The order of the low levels of NeHe¹⁰⁺ at R = 0.5 bohr

Two electrons move in the continuum around fixed nuclei: Ne and He are a distance R apart, where R = 0.5. In atomic units Ĥ = h₁ + h₂ + 1/r₁₂, with h = −∇²/2 − 10/r_Ne − 2/r_He. Energies omit the nuclear repulsion, 20/0.5 = 40. The point group is C∞v, of whose rotations about the z axis only multiples of 45° are used to sort the states. Levels are numbered 1¹Σ⁺, 2¹Σ⁺, … in each sector. How much of their order can be proved?

Bounds are rounded outwards (lower ones down, upper ones up). Gaps come from the printed numbers.

The states of h below −6.2 are counted by the eigenvalues above 1 of its Birman–Schwinger kernel. Expanding that in 1300 Sturmians, with a bound on the rest, shows that eigenvalue number 15 is at most 0.886, so there are only 14: 6×σ + 3×π + δ. Gaussian orbitals |i⟩ approximate those, and 6×σ + 3×π + δ more allow for correlation. Bounds on their residuals prove h ≥ Σ eᵢ|i⟩⟨i| − 6.2(1 − P), where P projects on all 28. These are the main ones used below, with their radius about the centre of charge, their mean inverse distance from each kind of centre (which shows where they sit) and their e:

orbital | √⟨r²⟩ | ⟨1/r_Ne⟩ | ⟨1/r_He⟩ | e
1σ | 0.191 | 9.99 | 2.02 | −54.020
2σ | 0.488 | 2.63 | 3.47 | −18.557
1π | 0.519 | 2.61 | 1.70 | −15.784
3σ | 0.632 | 2.59 | 1.24 | −14.922
4σ | 0.88 | 1.52 | 1.83 | −8.694
2π | 0.95 | 1.33 | 1.39 | −8.074
5σ | 1.1 | 1.23 | 1.38 | −8.056
1δ | 0.99 | 1.25 | 1.10 | −7.632

Without repulsion a configuration has its bare energy, the sum of its e. A state with an electron outside P is only known to lie above −54.020 − 6.2 = −60.220, a ceiling on every bound from these orbitals. Bazley's projection restores part of the repulsion: by Cauchy–Schwarz, 1/r₁₂ is at least the operator that is (Q r₁₂ Q)⁻¹ on a set Q of configurations and 0 elsewhere, so that replacement lowers every level. Here Q holds all 784 products, and the true Ĥ in the same space gives upper bounds (7.1 s). Each gap is relative to the level's distance below the one-electron ion at −54.016.

level | leading configuration (uncertified) | its bare energy | lower | upper | gap
1¹Σ⁺ | (1σ)² over 99% | −54.020 − 54.020 = −108.040 | −102.382 | −101.934 | 0.93%
1³Σ⁺ | 1σ 2σ over 99% | −54.020 − 18.557 = −72.577 | −70.425 | −70.401 | 0.15%
2¹Σ⁺ | 1σ 2σ 99% | −54.020 − 18.557 = −72.577 | −70.122 | −70.031 | 0.57%
1³Π | 1σ 1π 99% | −54.020 − 15.784 = −69.804 | −67.552 | −67.522 | 0.22%
1¹Π | 1σ 1π 98% | −54.020 − 15.784 = −69.804 | −67.307 | −67.222 | 0.64%
2³Σ⁺ | 1σ 3σ 99% | −54.020 − 14.922 = −68.942 | −66.943 | −66.920 | 0.18%
3¹Σ⁺ | 1σ 3σ 98% | −54.020 − 14.922 = −68.942 | −66.649 | −66.561 | 0.70%
3³Σ⁺ | 1σ 4σ 97% | −54.020 − 8.694 = −62.714 | −61.354 | −61.292 | 0.85%
4¹Σ⁺ | 1σ 4σ 99% | −54.020 − 8.694 = −62.714 | −61.296 | −61.210 | 1.2%
4³Σ⁺ | 1σ 5σ 97% | −54.020 − 8.056 = −62.076 | −60.988 | −60.942 | 0.66%
5¹Σ⁺ | 1σ 5σ 99% | −54.020 − 8.056 = −62.076 | −60.936 | −60.870 | 0.96%
2³Π | 1σ 2π over 99% | −54.020 − 8.074 = −62.094 | −60.868 | −60.796 | 1.1%
2¹Π | 1σ 2π over 99% | −54.020 − 8.074 = −62.094 | −60.848 | −60.767 | 1.2%
1³Δ | 1σ 1δ over 99% | −54.020 − 7.632 = −61.652 | −60.490 | −60.413 | 1.2%
1¹Δ | 1σ 1δ over 99% | −54.020 − 7.632 = −61.652 | −60.485 | −60.408 | 1.2%

The same calculation puts every other level at −60.258 or above, so exactly 5·1 + 3·2 + 4·3 + 3·6 = 41 states lie lower, counting each level's spin and spatial degeneracy. The proved order is 1¹Σ⁺ < 1³Σ⁺ < 2¹Σ⁺ < 1³Π < 1¹Π < 2³Σ⁺ < 3¹Σ⁺ < {3³Σ⁺, 4¹Σ⁺} < 4³Σ⁺ < 5¹Σ⁺ < {2³Π, 2¹Π} < {1³Δ, 1¹Δ}, with overlapping enclosures in braces.

Separate Temple–Lehmann bounds with correlated Gaussians narrow 1¹Σ⁺ to [−101.9443779, −101.9443471], 1³Σ⁺ to [−70.40436, −70.40329], 2¹Σ⁺ to [−70.03659, −70.03586], 1³Π to [−67.52830, −67.52543] and 3¹Σ⁺ to [−66.5679, −66.5667].

Where one configuration makes up at least half of both a triplet and a singlet of the same symmetry, the best of these enclosures test Hund's rule. The means are those of the pure configuration in each spin:

configuration | levels | ⟨r₁₂⟩ | ⟨1/r₁₂⟩ | singlet − triplet | lower level
1σ 2σ | 1³Σ⁺, 2¹Σ⁺ | 0.531, 0.507 | 2.22, 2.64 | [0.36670, 0.36850] | triplet
1σ 1π | 1³Π, 1¹Π | 0.515, 0.486 | 2.34, 2.71 | [0.21843, 0.30630] | triplet
1σ 3σ | 2³Σ⁺, 3¹Σ⁺ | 0.579, 0.564 | 2.06, 2.49 | [0.3521, 0.3763] | triplet
1σ 4σ | 3³Σ⁺, 4¹Σ⁺ | 0.856, 0.852 | 1.45, 1.53 | [−0.004, 0.144] | undecided
1σ 5σ | 4³Σ⁺, 5¹Σ⁺ | 1.09, 1.09 | 1.14, 1.22 | [0.006, 0.118] | triplet
1σ 2π | 2³Π, 2¹Π | 0.918, 0.917 | 1.30, 1.34 | [−0.052, 0.101] | undecided
1σ 1δ | 1³Δ, 1¹Δ | 0.940, 0.940 | 1.25, 1.25 | [−0.072, 0.082] | undecided